Two equal rooms joined by two doors

The hard box 0 < x < 20, 0 < y < 10 has a thin hard wall at x = 10, open for 0 < y < 2 and 7 < y < 10. Bound the lowest levels of the continuum −∇².

Bounds, including those on the lowest level's shift, are rounded outwards (lower ones down, upper ones up). Gaps and the shift come from the printed numbers.

Without the wall, the first levels are π²/80 = 0.1234 and π²/50 = 0.197392. With the doors shut, the first is π²/50 = 0.197392. At energy E, the mode sin qy with q = mπ/10 has κ = √(q² − E), and with unit value at the wall and zero at both ends, its slope drops there by D = 2κ coth 10κ.

Weinstein's method lowers the levels by relaxing ψ = 0 on the wall to the single condition ∫gψ dy = 0. Take g = 1 on (2, 2.25), 1 on (2.25, 6.75) and 3 on (6.75, 7), so that G = ∫g sin qy dy = [cos(2q) + 2 cos(27q/4) − 3 cos(7q)]/q. At E = 0.193:

m | κ | D | G | G²/D ≤
1 | 0.3070895i | −8.673 | 4.862 | −2.725
2 | 0.4492 | 0.8986 | 0.522 | 0.304
3 | 0.8338 | 1.668 | −1.240 | 0.922
4 | 1.1773 | 2.355 | 0.352 | 0.053
5 | 1.508 | 3.016 | −1.124 | 0.419
6 | 1.833 | 3.666 | −0.669 | 0.123
7 | 2.155 | 4.310 | 0.566 | 0.075
8 | 2.4746 | 4.949 | −0.492 | 0.049
9 | 2.793 | 5.586 | 0.350 | 0.022
10 | 3.1107 | 6.221 | 0.823 | 0.109

The later terms add at most 0.390, for a total of at most −0.259. A negative total means that the constraint removes the one level below E, so λ₁ ≥ 0.193. From above, let ψ solve −∇²ψ = Eψ in each room. Across the doors it is piecewise linear, with 0 at the ends and 2 at 1, 3 at 1.5, 6 at 7.5 and 6 at 8.5. Its transform is F = [8 sin(3q/2) − 6 sin(2q) − 12 sin(7q) + 12 sin(15q/2) + 4 sin(17q/2)]/q². At E = 0.195:

m | κ | D | F | F²D ≤
1 | 0.3103288i | −16.195 | 7.0748 | −810.6
2 | 0.4470 | 0.8942 | −7.745 | 53.7
3 | 0.83263 | 1.6653 | 12.2970 | 251.9
4 | 1.1765 | 2.353 | −4.291 | 43.4
5 | 1.5074 | 3.015 | 4.863 | 71.4
6 | 1.8325 | 3.665 | 2.733 | 27.4
7 | 2.1543 | 4.309 | −1.730 | 12.9
8 | 2.474 | 4.948 | 2.338 | 27.1
9 | 2.7927 | 5.585 | −1.049 | 6.2
10 | 3.1104 | 6.221 | −1.621 | 16.4

The later terms add at most 73.6, for a total of at most −226.6. This has the sign of ∫|∇ψ|² − Eψ², so λ₁ ≤ 0.195. With several functions of each kind the sums become matrices, whose negative eigenvalues count the levels. The first row below starts afresh, with a constant g on each piece of wall and a single hat function in each door, and later rows subdivide these, most finely near the wall's tips. Levels that the first row already fixes to within 0.05% are left out.

functions g, ψ | λ₁ | λ₃ | λ₄ | λ₁'s gap/shift | time
1, 2 | 0.1923 to 0.1951 | 0.411 to 0.477 | 0.4813 to 0.4904 | 76% | 0.1 s
6, 6 | 0.19355 to 0.19391 | 0.4668 to 0.4697 | 0.4880 to 0.4890 | 9.8% | 0.1 s
12, 13 | 0.193670 to 0.193757 | 0.4679 to 0.4687 | 0.4884 to 0.4887 | 2.4% | 0.2 s
24, 28 | 0.1937067 to 0.1937143 | 0.4682 to 0.4684 | 0.4885 to 0.4886 | 0.21% | 0.3 s

The shift of λ₁ from the shut room is 0.003677 to 0.003686, and the table divides by the first. This shift is also the splitting from the lowest odd state, since that ignores the doors.